Moment bounds for a linear bridge between formally e_g² and e_g³ ions

The cluster has five orbitals and seven electrons, with model parameters in eV:
- ion A: orbitals z² and x²−y² at ε = −12; U = 8, J = 1
- ligand L: orbital z at ε = −4; U = 4
- ion B: orbitals z² and x²−y² at ε = −17.5, with z² raised by 1; U = 8, J = 1
Each atom has Σ εᵢnᵢ + U Σ nᵢ↑nᵢ↓, plus Kanamori's (U − 5J/2)nᵢnⱼ − 2J Sᵢ·Sⱼ + J(c†ᵢ↑c†ᵢ↓cⱼ↓cⱼ↑ + h.c.) for each pair of its orbitals. The hopping −t Σσ (c†ᵢσ cⱼσ + h.c.) has t = 1.5 for A(z²)–L(z) and B(z²)–L(z).

E(S) is this finite model's lowest energy with total spin S, measured from −55.5 eV, the rounded minimum without hopping. Do high-degree operators on single atoms or bilinears between atoms give the better lower bound?

Bounds are rounded outwards (lower ones down, upper ones up). Gaps and percentages come from the printed numbers, and those marked ≤ are rounded up.

Writing n(s) for n electrons with spin s, the interacting atoms have these lowest energies at and near their fillings:
- A: 1(1/2) at −12; 2(0) at −17; 2(1) at −19; 3(1/2) at −17
- L: 0(0) at 0; 1(1/2) at −4; 2(0) at −4
- B: 2(0) at −27.414; 2(1) at −29; 3(1/2) at −32.5; 4(0) at −30

Without hopping, a lowest state has 2(1) on A, 2(0) on L and 3(1/2) on B, at −19 − 4 − 32.5. With it, numerical eigenvectors give E(1/2) ≤ −1.63913 and E(3/2) ≤ −1.28088. For certified lower bounds we minimize ⟨H⟩ over symmetric moments that make ⟨X†Y⟩ positive semidefinite for X and Y in one list for the whole cluster, in a state annihilated by Σnᵢ − 7, by the total Sᶻ − S and S⁺, and by operators that lead to an impossible sector. The list always has 1, c, c† and the bilinears within each atom.

One route adds the bilinears between atoms, which gives the D, Q and G conditions. The other makes each interacting atom's density matrix positive, and adds the spin-½ parts of its cubic operators c†cc and quintic ones c†c†ccc, with adjoints, in which just one orbital, a hopping one, appears an odd number of times. For example, with A's orbitals numbered in order, the commutator of c₁↑ with that atom's energy is −12c₁↑ + 8n₁↓c₁↑ + 5n₂↑c₁↑ + 6n₂↓c₁↑ − S⁻₂c₁↓ + c†₁↓c₂↓c₂↑. Spin dressing adds Sᶻc↑ + S⁻c↓, with an ion's spin and another atom's hopping electron.

constraints | moments for each S | seconds | E(1/2) ≥ | E(3/2) ≥ | gap/|E(1/2)|
atomic density matrices | 91, 91 | 0.2 | −2.688 | −1.28089 | 64%
those + cubic | 175, 175 | 0.2 | −1.797 | −1.28089 | 9.6%
those + cubic + quintic | 319, 319 | 0.6 | −1.764 | −1.28089 | 7.6%
DQG | 165, 165 | 0.2 | −1.6406 | −1.28089 | 0.090%
DQG + atomic density matrices | 175, 175 | 0.6 | −1.6406 | −1.28089 | 0.090%
both routes | 367, 367 | 0.8 | −1.63914 | −1.28089 | ≤0.01%
both + spin dressing | 459, 459 | 1.3 | −1.63914 | −1.28089 | ≤0.01%

For the doublet, which hopping takes down to −1.64 eV, the atomic route leaves 85 times the gap that DQG does. The trial states put the quartet 358.25 meV above the doublet, and the table proves at least 358.24 meV. These are some uncertified optimal moments for S = 1/2, each rounded on its own, where a hop is Σσ (c†c + h.c.).

mean of | first row | with cubic | DQG | last row | trial state, symmetrized
electrons in A(z²) | 1.056 | 1.151 | 1.254 | 1.252 | 1.252
electrons in A(x²−y²) | 1.528 | 1.222 | 1.002 | 1.000 | 1.000
electrons in L(z) | 1.413 | 1.543 | 1.574 | 1.577 | 1.577
electrons in B(z²) | 1.003 | 1.085 | 1.173 | 1.172 | 1.172
electrons in B(x²−y²) | 2.000 | 2.000 | 1.997 | 2.000 | 2.000
spin squared on A | 1.269 | 1.468 | 1.651 | 1.658 | 1.658
spin squared on B | 0.748 | 0.668 | 0.605 | 0.605 | 0.605
hop A(z²)–L(z) | 1.263 | 0.993 | 0.948 | 0.949 | 0.949
hop L(z)–B(z²) | 1.312 | 0.979 | 0.941 | 0.938 | 0.938
spin product of A and B | −0.417 | −0.558 | −0.639 | −0.645 | −0.645

Scaling every hopping changes the comparison as follows, leaving out S = 3/2 (within 1 meV throughout).

S | factor | E(S) ≤ | with cubic | gap | DQG | gap
1/2 | 0.25 | −0.12379 | −0.1342 | 8.4% | −0.12380 | ≤0.01%
1/2 | 0.5 | −0.46904 | −0.5208 | 11% | −0.46909 | ≤0.02%
1/2 | 2 | −5.0278 | −5.216 | 3.7% | −5.0296 | 0.036%
1/2 | 4 | −13.00164 | −13.142 | 1.1% | −13.00172 | ≤0.01%